Energy bounds for the spin-½ XX–Heisenberg chain with bronze-mean bonds

An infinite chain has spins Sₙ of length ½ (ħ = 1). A bond of type A adds SˣₙSˣₙ₊₁ + SʸₙSʸₙ₊₁ to H, and one of type B adds 0.5 Sₙ·Sₙ₊₁. The letters are those of the infinite word that A → AAAB, B → A generates. Bound the ground-state energy per site, e.

Bounds are rounded outwards (lower ones down, upper ones up). Gaps come from the printed bounds.

The word begins AAABAAABAAABAAAABAAABAAA. The letter counts transform by [[3, 1], [1, 0]], with leading eigenvalue (3 + √13)/2, so A and B have frequencies (1 + √13)/6 and (5 − √13)/6. Counting longer words in the substituted ones gives theirs likewise. Share each term equally among the windows of three spins that hold it. H is the sum of the windows' operators, so e is at least the mean of their lowest levels.

bonds | frequency | operator | lowest level
AA | (−2 + √13)/3 | 0.5 (Sˣ₁Sˣ₂ + Sʸ₁Sʸ₂) + 0.5 (Sˣ₂Sˣ₃ + Sʸ₂Sʸ₃) | −√2/4 ≈ −0.3536
AB | (5 − √13)/6 | 0.5 (Sˣ₁Sˣ₂ + Sʸ₁Sʸ₂) + 0.25 S₂·S₃ | −0.3004
BA | (5 − √13)/6 | 0.25 S₁·S₂ + 0.5 (Sˣ₂Sˣ₃ + Sʸ₂Sʸ₃) | −0.3004

So e ≥ −0.3289.

On five spins equal shares give −0.3176. Shares may depend on the word, if they still add up along the chain. These optimized and rounded ones do better:

bonds | frequency | operator | lowest level
AAAA | (−7 + 2√13)/3 | 0.18 (Sˣ₁Sˣ₂ + Sʸ₁Sʸ₂) + 0.32 (Sˣ₂Sˣ₃ + Sʸ₂Sʸ₃) + 0.32 (Sˣ₃Sˣ₄ + Sʸ₃Sʸ₄) + 0.18 (Sˣ₄Sˣ₅ + Sʸ₄Sʸ₅) | −(9 + √593)/100 ≈ −0.3335
AAAB | (5 − √13)/6 | 0.18 (Sˣ₁Sˣ₂ + Sʸ₁Sʸ₂) + 0.38 (Sˣ₂Sˣ₃ + Sʸ₂Sʸ₃) + 0.46 (Sˣ₃Sˣ₄ + Sʸ₃Sʸ₄) + 0.12 S₄·S₅ | −0.3953
AABA | (5 − √13)/6 | 0.12 (Sˣ₁Sˣ₂ + Sʸ₁Sʸ₂) + 0.26 (Sˣ₂Sˣ₃ + Sʸ₂Sʸ₃) + 0.14 S₃·S₄ + 0.1 (Sˣ₄Sˣ₅ + Sʸ₄Sʸ₅) | −0.2236
ABAA | (5 − √13)/6 | 0.1 (Sˣ₁Sˣ₂ + Sʸ₁Sʸ₂) + 0.12 S₂·S₃ + 0.26 (Sˣ₃Sˣ₄ + Sʸ₃Sʸ₄) + 0.12 (Sˣ₄Sˣ₅ + Sʸ₄Sʸ₅) | −0.2153
BAAA | (5 − √13)/6 | 0.12 S₁·S₂ + 0.46 (Sˣ₂Sˣ₃ + Sʸ₂Sʸ₃) + 0.38 (Sˣ₃Sˣ₄ + Sʸ₃Sʸ₄) + 0.18 (Sˣ₄Sˣ₅ + Sʸ₄Sʸ₅) | −0.3953

So e ≥ −0.3093.

From above, cut the chain into blocks in symmetrized ground states, so that cut bonds average to zero. For example, open blocks have ground energies −0.500 for A, −0.375 for B, −1.118 for AAA, −0.995 for AAB and −1.046 for ABA. Optimized cuts give e ≤ −0.235 for blocks of up to 2 spins, −0.266 for 4, −0.277 for 6, −0.281 for 8, −0.285 for 10, −0.285 for 12 and −0.288 for 14. With up to six, the main blocks are AAA (65% of the spins) and AAAA (35%). After 6 substitutions A and B become blocks of 1549 and 469 spins that tile the chain with the frequencies of A and B. On them, matrix-product states of bond dimension 16 have energies of at most −457.21 and −138.41, so the mean energy over the mean length gives e ≤ −0.2951.

In the optimized lower bounds below, each window may pass to the next any operator on their common spins, which can beat the shares printed above. A gap is the distance to −0.2951, as a fraction of |e| ≈ 0.2951.

spins | words | equal shares | gap | optimized | gap | time
3 | 3 | −0.3289 | 11% | −0.3289 | 11% | 0.08 s
4 | 4 | −0.349 | 18% | −0.328 | 11% | 0.2 s
5 | 5 | −0.3176 | 7.6% | −0.309 | 4.7% | 0.4 s
6 | 6 | −0.326 | 10% | −0.309 | 4.7% | 1 s
7 | 7 | −0.313 | 6.1% | −0.3027 | 2.6% | 8 s

Hence −0.3027 ≤ e ≤ −0.2951. The lower bound comes from the optimized windows of seven spins in this table, by a separate certificate that is not printed.